CO₃²⁹⁺ as a trapezoid: a lower bound from the local energy, built term by term

An electron moves around these fixed nuclei, with positions (x, y, z) in bohr:
  1: charge 6 at (−0.203, 0.234, 0)
  2: charge 8 at (−0.203, −0.166, 0)
  3: charge 8 at (0.145, 0.434, 0)
  4: charge 8 at (0.145, −0.366, 0)
E is the ground-state energy. In atomic units, without the constant repulsion between the nuclei, H = −∇²/2 + V, where V is the sum over the nuclei of −(charge)/(distance from the nucleus). Write Δ for ∇².
A variational calculation with many Gaussians gives E ≈ −81.51 (computed). The task is to prove a lower bound without a basis set.

Terms that are alike share a coefficient, and are written as sums:
  Σ is over all the nuclei
  Σ_A is over nucleus 1
  Σ_B is over nucleus 2
  Σ_C is over nucleus 3
  Σ_D is over nucleus 4
  Σ_K is over the pair (1, 2), 0.40 apart
  Σ_M is over the pair (2, 4), 0.40 apart
  Σ_N is over the pair (3, 4), 0.80 apart
Inside a sum, a is the electron's distance from the first nucleus and b from the second. So |∇a| = 1 and Δa = 2/a, and c = ∇a·∇b is the cosine of the angle between the directions to the two nuclei. Also r² = x² + y² + z².

The local energy of φ = exp(−S) is
  W = Hφ/φ = V + ΔS/2 − |∇S|²/2.
For any state ψ, integration by parts gives ⟨ψ|H − W|ψ⟩ = ∫|∇ψ − ψ∇φ/φ|²/2 ≥ 0, so E ≥ inf W (Barta's inequality). Here S must be finite inside the region. It may have cusps, but no kink across a surface, which would add a delta function to W. W is concave in the coefficients of S, so optimizing them is a convex problem with one constraint for each configuration, and only a few constraints are active. Adding a multiple of f to S changes W at the rate Δf/2 − ∇S·∇f. It can raise the best bound by at most its coefficient times the sum of these rates, weighted by the active constraints' Lagrange multipliers. Limits are for ε → 0⁺. Where W diverges, the constraint is that its leading coefficient is not negative, and the rates are those of that coefficient. The rates use the printed coefficients. Multipliers and optimized values are only computed. The multipliers add up to 1, apart from those where W diverges, and negligible ones are left out. “Proved” means that W ≥ the bound was verified for all configurations by interval arithmetic on boxes, with 1/r as a coordinate far away, and with each pole bounded through its coefficient. Proved bounds are rounded down, and the gaps and their percentages come from the bounds and E as printed.

Start with S = α Σ_A(a) + β Σ_B(a) + γ Σ_C(a) + δ Σ_D(a), a product of orbitals on all the nuclei. W's poles at the nuclei must not be negative, so α ≥ 6, β ≥ 8, γ ≥ 8 and δ ≥ 8. But far away all the ∇a are parallel, so |∇S|² tends to at least 900, and the best bound is only −450. S needs each cusp only near its own nucleus.

Each new term comes from a scan of simple ones, with additive constants sized from the variational calculation. Every candidate in turn is added, with all the coefficients roughly optimized, and one is picked by how close its bound comes to the computed E, with a penalty for a long formula. The other candidates shown are sampled afterwards, favouring those that gain, but leaving out any that beat it or nearly tie. Pairs of the candidates shown are tried too, though some may be skipped. A pair is kept only if it looks clearly better than those tried that include the term picked and have no tiny coefficient. The search also tries dropping a term that it added earlier. These tries are reported only when they are adopted.

Round 1. About 370 candidates are tried for a term ηf, including these:
  f = Σ_C(a²/(0.5 + a)), Δf = Σ_C(6/(0.5 + a) − 6a/(0.5 + a)² + 2a²/(0.5 + a)³).
  f = Σ_N(1/(a + b)), Δf = Σ_N(−2/(a(a + b)²) − 2/(b(a + b)²) + 4(1 + c)/(a + b)³).
  f = Σ_K(a/(a + b)), Δf = Σ_K(2/(a(a + b)) − 2(2 + c)/(a + b)² − 2a/(b(a + b)²) + 4a(1 + c)/(a + b)³).
  f = ln(Σ_A(exp(−6a)) + 2 Σ_B(exp(−6a)) + Σ_C(exp(−6a)) + Σ_D(exp(−6a))).
  f = Σ_A(ln(0.1 + a²)), Δf = Σ_A(6/(0.1 + a²) − 4a²/(0.1 + a²)²).
With all the coefficients optimized again:
  f | best η | bound
  Σ_C(a²/(0.5 + a)) | −1.6 | −404.4
  Σ_N(1/(a + b)) | −0.77 | −402.0
  Σ_K(a/(a + b)) | no gain (meaning under about 1% of what is left to gain)
  ln(Σ_A(exp(−6a)) + 2 Σ_B(exp(−6a)) + Σ_C(exp(−6a)) + Σ_D(exp(−6a))) | −1.5 | −84.5
  Σ_A(ln(0.1 + a²)) | no gain
Keep ln(Σ_A(exp(−6a)) + 2 Σ_B(exp(−6a)) + Σ_C(exp(−6a)) + Σ_D(exp(−6a))), so that S = α Σ_A(a) + β Σ_B(a) + γ Σ_C(a) + δ Σ_D(a) + η ln(Σ_A(exp(−6a)) + 2 Σ_B(exp(−6a)) + Σ_C(exp(−6a)) + Σ_D(exp(−6a))).
With η = −1.5, δ = 0.6, γ = 0.5, β = 0.2 and α = 0.1, E ≥ −84.7 is proved, which leaves a gap of 3.2 to the computed E.
At the optimum, the active constraints are:
  (1) (−0.01, −0.06, 0), 0.22 from nucleus 2: multiplier 0.51
  (2) (−0.293, −0.184, 0), 0.092 from nucleus 2: multiplier 0.4
  (3) (0.113, −0.414, 0), 0.058 from nucleus 4: multiplier 0.09

Round 2. About 370 candidates are tried for a term ζf, including these:
  f = √(0.1 + r²), Δf = 3/√(0.1 + r²) − r²/((0.1 + r²)√(0.1 + r²)).
  f = ln(Σ_A(exp(−4a)) + 0.03 Σ_B(exp(−4a)) + Σ_C(exp(−4a)) + Σ_D(exp(−4a))).
  f = ln(Σ(1/(0.3 + a)⁴)), for which, with m for the sum, ∇m = Σ((−4/(0.3 + a)⁵)∇a), Δm = Σ(20/(0.3 + a)⁶ − 8/(a(0.3 + a)⁵)) and Δf = Δm/m − |∇m|²/m².
  f = Σ_M(ln(a + b)), Δf = Σ_M(2/(a(a + b)) + 2/(b(a + b)) − 2(1 + c)/(a + b)²).
  f = 1/Σ(a), for which, with m for the sum, ∇m = Σ((1)∇a), Δm = Σ(2/a) and Δf = 2|∇m|²/m³ − Δm/m².
With all the coefficients optimized again:
  f | rates at (1), (2), (3) | weighted sum | best ζ | bound
  √(0.1 + r²) | 5.2, −4.2, −3.7 | 0.64 | 1.3 | −83.9
  ln(Σ_A(exp(−4a)) + 0.03 Σ_B(exp(−4a)) + Σ_C(exp(−4a)) + Σ_D(exp(−4a))) | −4.8, 19, −29 | 2.5 | 0.13 | −84.4
  ln(Σ(1/(0.3 + a)⁴)) | 17, 8.3, −71 | 5.6 | 0.081 | −84.3
  Σ_M(ln(a + b)) | 0.14, −14, 13 | −4.4 | −0.21 | −83.8
  1/Σ(a) | −4.7, 5.9, 2.3 | 0.17 | no gain
Keep Σ_M(ln(a + b)), so that S = α Σ_A(a) + β Σ_B(a) + γ Σ_C(a) + δ Σ_D(a) + η ln(Σ_A(exp(−6a)) + 2 Σ_B(exp(−6a)) + Σ_C(exp(−6a)) + Σ_D(exp(−6a))) + ζ Σ_M(ln(a + b)).
With ζ = −0.2, η = −1.5, δ = 1.1, γ = 0.3, β = 0.37 and α = 0.4, E ≥ −83.9 is proved, which leaves a gap of 2.4.
At the optimum, the active constraints are:
  (1) (0, −0.05, 0), 0.23 from nucleus 2: multiplier 0.4
  (2) (−0.301, −0.183, 0), 0.099 from nucleus 2: multiplier 0.33
  (3) (0.065, −0.364, 0), 0.080 from nucleus 4: multiplier 0.19
  (4) (0.15, 0.54, 0), 0.11 from nucleus 3: multiplier 0.07
  (5) (−0.29, 0.42, 0), 0.21 from nucleus 1: multiplier 0.01

Round 3. About 370 candidates are tried for a term κf, including these:
  f = Σ_K((a − b)⁴), Δf = Σ_K(8(a − b)³/a − 8(a − b)³/b + 24(1 − c)(a − b)²).
  f = x/√(0.1 + r²), Δf = 3r²x/((0.1 + r²)²√(0.1 + r²)) − 5x/((0.1 + r²)√(0.1 + r²)).
  f = 1/Σ(1/(0.1 + a)), for which, with m for the sum, ∇m = Σ((−1/(0.1 + a)²)∇a), Δm = Σ(2/(0.1 + a)³ − 2/(a(0.1 + a)²)) and Δf = 2|∇m|²/m³ − Δm/m².
  f = Σ_A(1/(0.03 + a²)), Δf = Σ_A(8a²/(0.03 + a²)³ − 6/(0.03 + a²)²).
  f = Σ_M(ab/(a + b)), Δf = Σ_M(2a/(b(a + b)) + 2b/(a(a + b)) + 2c/(a + b) − 2a(2 + c)/(a + b)² − 2b(2 + c)/(a + b)² + 4ab(1 + c)/(a + b)³).
  f = Σ_K((a − b)²), Δf = Σ_K(12 − 4a/b − 4b/a − 4c).
With all the coefficients optimized again:
  f | rates at (1), (2), (3), (4), (5) | weighted sum | best κ | bound
  Σ_K((a − b)⁴) | 0.16, 0.45, −0.37, −0.29, −0.48 | 0.12 | no gain
  x/√(0.1 + r²) | −15.0, 15.4, 8.49, 0.0636, 4.10 | 0.74 | no gain
  1/Σ(1/(0.1 + a)) | −0.21, −0.71, 1.5, −1.3, −1.7 | −0.14 | −0.29 | −83.77
  Σ_A(1/(0.03 + a²)) | 32, 89, 5.1, 130, 640 | 59 | 0.0098 | −83.35
  Σ_M(ab/(a + b)) | −0.80, −0.69, 3.2, −4.6, −4.0 | −0.30 | no gain
  Σ_K((a − b)²) | 2.5, −0.33, −2.3, −1.7, −1.8 | 0.32 | 0.14 | −83.77
Keep Σ_A(1/(0.03 + a²)), so that S = α Σ_A(a) + β Σ_B(a) + γ Σ_C(a) + δ Σ_D(a) + η ln(Σ_A(exp(−6a)) + 2 Σ_B(exp(−6a)) + Σ_C(exp(−6a)) + Σ_D(exp(−6a))) + ζ Σ_M(ln(a + b)) + κ Σ_A(1/(0.03 + a²)).
With κ = 0.01, ζ = −0.2, η = −1.52, δ = 1.12, γ = 0.2, β = 0.23 and α = 0.74, E ≥ −83.4 is proved, which leaves a gap of 1.9.

So far, S = 0.74 Σ_A(a) + 0.23 Σ_B(a) + 0.2 Σ_C(a) + 1.12 Σ_D(a) − 1.52 ln(Σ_A(exp(−6a)) + 2 Σ_B(exp(−6a)) + Σ_C(exp(−6a)) + Σ_D(exp(−6a))) − 0.2 Σ_M(ln(a + b)) + 0.01 Σ_A(1/(0.03 + a²))
gives E ≥ −83.4. The gap is 2.3% of the binding energy, −E.

The search went further. Those steps are left out, as each gained little or was not proved, but they did lead to a better bound. The best one proved is E ≥ −83.03, which leaves a gap of 1.5, and comes from
  S = 0.66 Σ_A(a) + 0.008 Σ_B(a) + 0.2 Σ_C(a) + 1.15 Σ_D(a) − 1.83 ln(Σ_A(exp(−6a)) + 2 Σ_B(exp(−6a)) + Σ_C(exp(−6a)) + Σ_D(exp(−6a))) − 0.2 Σ_M(ln(a + b)) + 0.006 Σ_A(1/(0.03 + a²)) − 0.2xy/√(0.1 + r²) + 0.2 ln(Σ_A(exp(−8a)) + Σ_B(exp(−8a)) + Σ_C(exp(−8a)) + 0.5 Σ_D(exp(−8a))).